⁴⁴Sc in Elliott's model with pairing: Casimir bounds

⁴⁴Sc is modelled as one proton and three neutrons in the pf shell, a finite basis of ten oscillator orbitals, outside ⁴⁰Ca. In MeV,
H = −0.02 Q·Q − 0.4 P,
where Q = Σ √(16π/5) r²Y₂ is Elliott's quadrupole operator within the shell (oscillator length 1), and P is isovector pairing, which has the eigenvalue 10 on one fully coherent L = S = 0 pair. Bound the ground-state energy E.

Bounds are rounded outwards (lower ones down, upper ones up). Gaps come from the printed numbers.

E is at least the sum of the terms' separate minima, which group theory bounds. Q·Q = 4C − 3L(L + 1) ≤ 4C, with the SU(3) Casimir C = λ² + μ² + λμ + 3λ + 3μ. The orbital symmetry is a Young diagram of 4 boxes, with at most four columns (for the four spin–isospin states), the first two holding at least 3. Its greatest C comes from giving its rows to orbitals (n_z, n_x, n_y) in an extreme order, with λ = Σ(n_z − n_x) and μ = Σ(n_x − n_y). For [3 1],
3·(3,0,0) + (2,1,0) = (11, 1, 0), so (λ, μ) = (10, 1) and C = 144.
The four diagrams are:
diagram | quanta | (λ, μ) | C | −0.08 C
[3 1] | (11, 1, 0) | (10, 1) | 144 | −11.52
[2 2] | 2·(3,0,0) + 2·(2,1,0) = (10, 2, 0) | (8, 2) | 114 | −9.12
[2 1 1] | 2·(3,0,0) + (2,1,0) + (2,0,1) = (10, 1, 1) | (9, 0) | 108 | −8.64
[1 1 1 1] | (3,0,0) + (2,1,0) + (2,0,1) + (1,2,0) = (8, 3, 1) | (5, 2) | 60 | −4.8

The SO(5) quasi-spin Casimir gives P = (4 − v)(42 − v)/8 + [t(t + 1) − T(T + 1)]/2, when v nucleons of isospin t are unpaired. For T ≥ 1, its greatest values are 18 at (v, t, T) = (0, 0, 2), 10 at (2, 1, 1), 9 at (2, 0, 1), 8 at (2, 1, 2) and 0 at (4, 1, 1). Together, E ≥ −11.52 − 0.4·18 = −18.72 MeV.

The density-matrix conditions DQG (⟨O†O⟩ ≥ 0 for O quadratic in the nucleon operators) and T1, T2 (⟨O†O + OO†⟩ ≥ 0 for cubic O), averaged over isospin with ⟨T²⟩ ≥ 2, treat the terms together. The caps Q·Q ≤ 576 and P ≤ 18 can be added to them. Gaps to the best upper bound are shares of the quadrupole energy's cap, 11.52 MeV, and the relaxations' means are uncertified.
method | bound | gap | ⟨Q·Q⟩ | ⟨P⟩ | time
separate minima | ≥ −18.72 | 37% | – | – | –
DQG | ≥ −19.96 | 48% | 619.08 | 18.93 | 0.2 s
DQG, caps | ≥ −18.72 | 37% | 576.00 | 18.00 | 0.2 s
DQG, T1, T2 | ≥ −18.89 | 38% | 601.47 | 17.15 | 31 s
DQG, T1, T2, caps | ≥ −18.72 | 37% | 576.00 | 18.00 | 28 s
Hartree–Fock | ≤ −10.88 | – | 514.28 | 1.49 | 0.5 s
diagonalization | ≤ −14.48 | – | 398.81 | 16.28 | 70 ms

The DQG optimum exceeds Q·Q's cap by 43.08 and P's cap by 0.93. Adding one cap alone raises its bound to −19.49 for Q·Q and −19.80 for P. With T1 and T2, the optimum exceeds Q·Q's cap by 25.47. Bounding only the mean of T² admits states of lower isospin, for which these caps needn't hold. In the best trial state, the terms fall short of their caps by 0.02·(576 − 398.81) ≈ 3.54 MeV (Q·Q) and 0.4·(18 − 16.28) ≈ 0.69 MeV (P). In all, −18.72 ≤ E ≤ −14.48 MeV. Since no other term can pass its cap, the ground state has ⟨Q·Q⟩ ≥ (14.48 − 0.4·18)/0.02 ≥ 364.